Two-sided bounds on the ionization energies of H₃SiLi

H₃SiLi has Si–Li in that order along the threefold axis z, and one H in the yz plane. It has Si–H = 1.51 Å, Si–Li = 2.47 Å and ∠HSiLi = 116°. Ĥ is the Coulomb Hamiltonian of 8 electrons (12 more are frozen) in 8 orbitals: 5a₁² 2e⁴ 6a₁² of Hartree–Fock (RHF) in cc-pVDZ, and the span of their 4 most occupied MP2 natural virtuals. Its rounded integrals define a finite-basis problem, not the continuum one. Energies are in eV, with totals counted from E(RHF) = −298.099 Eh. The Fock levels are 5a₁ −17.49 (52% on Si), 2e −11.12 (60% on H), 6a₁ −7.63 (66% on Si), 3e 8.73 (55% on Si), 7a₁ 9.38 and 8a₁ 13.56 (52% on Si). Percentages are uncertified weights of orbitals on sets of like atoms and, below, of vectors in excitations i → a of the RHF determinant (only the largest are listed).

ψ is the lowest of 924 ¹A′ states (in Cs). Bound the vertical ionization energies I₁ ≤ I₂ ≤ …, counted within each symmetry, to ²A′ and ²A″ states of H₃SiLi⁺ in the same orbitals, with trial spaces of up to n + 1 holes and n particles (1h, 2h1p, …) and sharp floors under higher levels. Bounds are rounded outwards. Widths are taken from the printed bounds; other table entries, intermediate steps and diagnostics use unrounded values.

As exceptions, the intervals for I + ε and comparisons between bounds come from the printed numbers. In the tables, the Ritz value θ₁ is an upper bound, and so is rounded up.

A converged Temple bound fixes ψ's energy at −1.1760. Counted from there, Ritz values θ_j are upper bounds on I_j. Let W be the Gram matrix of their residuals, with W₁₁ = σ₁². Let β_m be level m + 1, rounded down after an untimed diagonalization and proved by a Cholesky factorization, so that I_(m+1) ≥ β_m. If θ_m < β_m, the eigenvalues of the m×m matrix θ_j δ_jk − W_jk/√((β_m − θ_j)(β_m − θ_k)) are lower bounds on I₁ to I_m (Lehmann; Temple for m = 1).

²A′ has 1204 states, beginning with 93% 6a₁ hole, 89% 2e hole, 60% 5a₁ hole and 84% 6a₁² → 3e, and β₁ = 10.08, β₂ = 15.02 and β₃ = 16.35. The bare 6a₁ hole has θ = 7.625 + 1.176, and 31% of its variance is from 2h1p terms; its largest part is 17% 2e² 6a₁ → 3e². At 3h2p, θ₁ = 7.375, θ₂ = 10.172, W₁₁ = 2.573, W₂₂ = 3.870 and |W₁₂| = 0. Temple gives I₁ ≥ 7.375 − 2.573/(10.08 − 7.375) ≈ 6.42. For m = 2 the diagonal is 7.375 − 2.573/7.645 = 7.04 and 10.172 − 3.870/4.848 = 9.37, so I₁ ≥ 7.03 and I₂ ≥ 9.37.
space | size | ms | θ₁ | σ₁ | I₁ ≥ (m = 1) | I₁ ≥ (m = 2) | I₁ ≥ (m = 3) | I₂ without β₁ | I₃ without β₂
1h | 3 | 7 | 8.81 | 5.92 | −18.65 | −5.05 | – | [3.15, 12.30] | ≤ 18.67
2h1p | 39 | 7 | 8.17 | 5.09 | −5.37 | 4.34 | −51.45 | [5.01, 11.01] | [5.99, 15.99]
3h2p | 215 | 12 | 7.38 | 1.60 | 6.42 | 7.03 | 6.87 | [9.37, 10.18] | [9.54, 15.29]
4h3p | 602 | 65 | 7.334 | 0.881 | 7.050 | 7.231 | 7.246 | [9.96, 10.11] | [14.23, 15.05]
5h4p | 989 | 210 | 7.3204 | 0.195 | 7.3065 | 7.3153 | 7.3161 | [10.0788, 10.0863] | [14.91, 15.03]
6h5p | 1165 | 330 | 7.3199 | 0.0620 | 7.3184 | 7.3193 | 7.3194 | [10.0848, 10.0857] | [15.0173, 15.0229]
At 2h1p, m = 2 is 3.5 times as tight as Temple.

²A″ has 1148 states, beginning with 89% 2e hole, 84% 6a₁² → 3e, 86% 2e 6a₁ → 3e and 81% 2e 6a₁ → 3e, and β₁ = 16.35, β₂ = 17.84 and β₃ = 18.15. The bare 2e hole has θ = 11.115 + 1.176, and 44% of its variance is from 2h1p terms; its largest part is 11% 2e 6a₁ → 7a₁. At 2h1p, Temple gives I₁ ≥ 11.005 − 5.173²/(16.35 − 11.005) ≈ 5.99.
space | size | ms | θ₁ | σ₁ | I₁ ≥ (m = 1) | I₁ ≥ (m = 2) | I₁ ≥ (m = 3)
1h | 1 | 2 | 12.30 | 6.88 | 0.63 | – | –
2h1p | 29 | 4 | 11.01 | 5.17 | 5.99 | −493 | –
3h2p | 197 | 6 | 10.18 | 1.97 | 9.54 | −0.21 | –
4h3p | 574 | 27 | 10.11 | 0.940 | 9.96 | 9.98 | 9.99
5h4p | 951 | 110 | 10.0863 | 0.216 | 10.0788 | 10.0802 | 10.0804
6h5p | 1119 | 170 | 10.0857 | 0.0724 | 10.0848 | 10.0849 | 10.0850
At 5h4p, m = 3 is 1.3 times as tight as Temple. At 2h1p, m = 2 is 100 times looser than Temple.

The best bounds, including those from β, compare with Koopmans' theorem (ε is the Fock level, as rounded) as follows, for the distinct tabulated levels enclosed to within 2 eV:
state | largest part | I | width/I | Koopmans' −ε | I + ε
1 ²A′ | 93% 6a₁ hole | [7.3194, 7.3199] | 0.0068% | 7.63 | [−0.3106, −0.3101]
2 ²A′ | 89% 2e hole | [10.0848, 10.0857] | 0.0089% | 11.12 | [−1.0352, −1.0343]
3 ²A′ | 60% 5a₁ hole | [15.02, 15.0229] | 0.019% | 17.49 | [−2.4700, −2.4671]